Three protons and five neutrons in the 0d5/2 shell with a schematic force: bounds on the lowest I = 2, T = 1 level

Three protons and five neutrons occupy one j = 5/2 orbit, a finite basis of 12 states. In MeV,
H = 3 n₀ + 2 n₁ + 2 n₂ − 3 n₃ + n₄ + 3 n₅,
where n_J counts the pairs of angular momentum J = 0, …, 5 (isospin 1 for even J, 0 for odd). Bound E, the lowest of the two levels with total spin I = 2 and isospin T = 1.

Bounds are rounded outwards (lower ones down, upper ones up). Gaps and percentages come from the printed numbers.

⟨H⟩ depends only on the mean n_J ≥ 0, so minimizing it under any conditions that every state obeys bounds E from below. There are 8·7/2 = 28 pairs, so E ≥ 28·(−3) = −84. Written as a sum over pairs, T² fixes Y = n₀ + n₂ + n₄ at T(T + 1)/2 + 3·8·6/8 = 19. Likewise I² fixes X = 2 n₁ + 6 n₂ + 12 n₃ + 20 n₄ + 30 n₅ at I(I + 1) + 8·6·j(j + 1) = 6 + 420 = 426. These sum rules give −3.58, at n₂ = 31/7, n₃ = 9 and n₄ = 102/7.

The square of the rank-k multipole operator (k = 2, …, 5) can't be negative. Recoupled into pairs, it is G_k = 8 + 2 Σ R_k(J) n_J ≥ 0, with R_k(J) = −6(−1)^J{5/2 5/2 J; 5/2 5/2 k} (a 6j symbol). The isovector one (k ≥ 1) is G′_k = 24 + 2 (Σ_(J even) − 3 Σ_(J odd)) R_k(J) n_J ≥ 0. The four holes form pairs too. In a channel of w = 2J + 1 (singlet) or 3(2J + 1) (triplet) states, reordering the operators counts h_J = n_J + w(1 − 2·8/12) ≥ 0 of them, so n₀ ≥ 1, n₁ ≥ 1, n₂ ≥ 5, n₃ ≥ 7/3, n₄ ≥ 9 and n₅ ≥ 11/3. The SO(5) quasi-spin Casimir gives n₀ = [(8 − v)(10 − v)/4 + t(t + 1) − 2]/6 at seniority v and reduced isospin t. State counting allows (v, t) = (2, 1) and (4, 1), with n₀ = 2 and 1, so n₀ ≤ 2.

Of these 16 inequalities the minimum violates seven. Each step imposes the violated one that raises the bound most. Only the closest runners-up are named.
1. Imposing n₅ ≥ 11/3 gives E ≥ 23.14, at n₂ = 64/7, n₃ = 16/3, n₄ = 69/7 and n₅ = 11/3. In its place, G₂ (which was −13) would give 15.03, G′₃ (which was −5.8) would give 5.02 and n₁ ≥ 1 would give 0.71.
2. Imposing n₁ ≥ 1 gives E ≥ 27.42, at n₁ = 1, n₂ = 59/7, n₃ = 13/3, n₄ = 74/7 and n₅ = 11/3. In its place, G₂ (which was −1.8) would give 23.95, G′₄ (which was −3.4) would give 23.73 and n₀ ≥ 1 would give 23.71.
3. Imposing n₀ ≥ 1 gives E ≥ 28.00, at n₀ = 1, n₁ = 1, n₂ = 7, n₃ = 13/3, n₄ = 11 and n₅ = 11/3. In its place, G₂ (which was −0.54) would give 27.66.
Now all 16 hold. The linear program's multipliers give a certificate, in which no term after the first is negative in this sector. Using Σ n_J = 28,
H = 28 + (51/7) h₅ + (30/7) h₁ + (4/7) h₀ + (32/7) (Y − 19) − (1/14) (X − 426) ≥ 28.
Leaving out one group at a time, the linear program falls to 22.55 without the hole pairs, and can spare seniority, the G′_k, the even-rank G_k or the odd-rank G_k.

Trial states in this sector bound E from above. One of greatest G₂, with n_J ≈ 1.75, 1.54, 6.89, 2.75, 10.36, 4.71, gives E ≤ 38.36. The best I = 2, T = 1 vector in 13 determinants (9 ms), with n_J ≈ 1.42, 1.21, 6.30, 4.10, 11.28, 3.70, gives E ≤ 29.36. The best vector's excess of 1.36 MeV over 28.00 comes from the certificate's terms (multiplier times value in the unrounded state), led by (30/7)·0.206 for h₁ (65%), (4/7)·0.415 for h₀ (17%) and (51/7)·0.0324 for h₅ (17%). The other 1% is rounding.

For O of the form a†a†a† (T1) or a†a†a (T2), the three-body terms of O†O + OO† ≥ 0 cancel, which leaves 25 matrix conditions on the n_J, of size ≤ 6. Step 3 violates four, above all T2 at rank 3/2 and isospin 1/2. With all 25, a minimum (uncertified) has n_J ≈ 1.48, 1.00, 6.31, 4.33, 11.21, 3.67.
conditions | E ≥ | gap | time
sum rules | −3.58 | 530% | <1 ms
linear program | 28.00 | 22% | 1 ms
+ T1 | 28.00 | 22% | 10 ms
+ T2 | 28.27 | 18% | 30 ms
Gaps to the upper bound are shares of the 6.22 MeV of binding below 35.58, the mean energy of all T = 1 states. So 28.27 ≤ E ≤ 29.36 MeV, with the lower bound from the T2 row, whose own certificate isn't printed.

Nearby spins have these numbers of levels, two lower bounds and upper bound.
I | levels | linear program | + T1, T2 | E ≤
1 | 2 | 28.28 | 28.39 | 30.29
2 | 2 | 28.00 | 28.27 | 29.36
3 | 3 | 27.57 | 28.41 | 30.86
4 | 2 | 27.20 | 29.39 | 33.80
5 | 2 | 28.34 | 31.00 | 32.35
6 | 1 | 30.96 | 33.13 | 35.15
7 | 1 | 33.33 | 35.78 | 36.98
The lowest T = 1 level lies at or below 29.36. Run on all 7 possible spins, the linear program leaves I ≤ 5 for it, the least bound among the rest being 30.96 at I = 6. Adding T1 and T2 leaves I = 1, 2 or 3, the least bound among the rest being 29.39 at I = 4.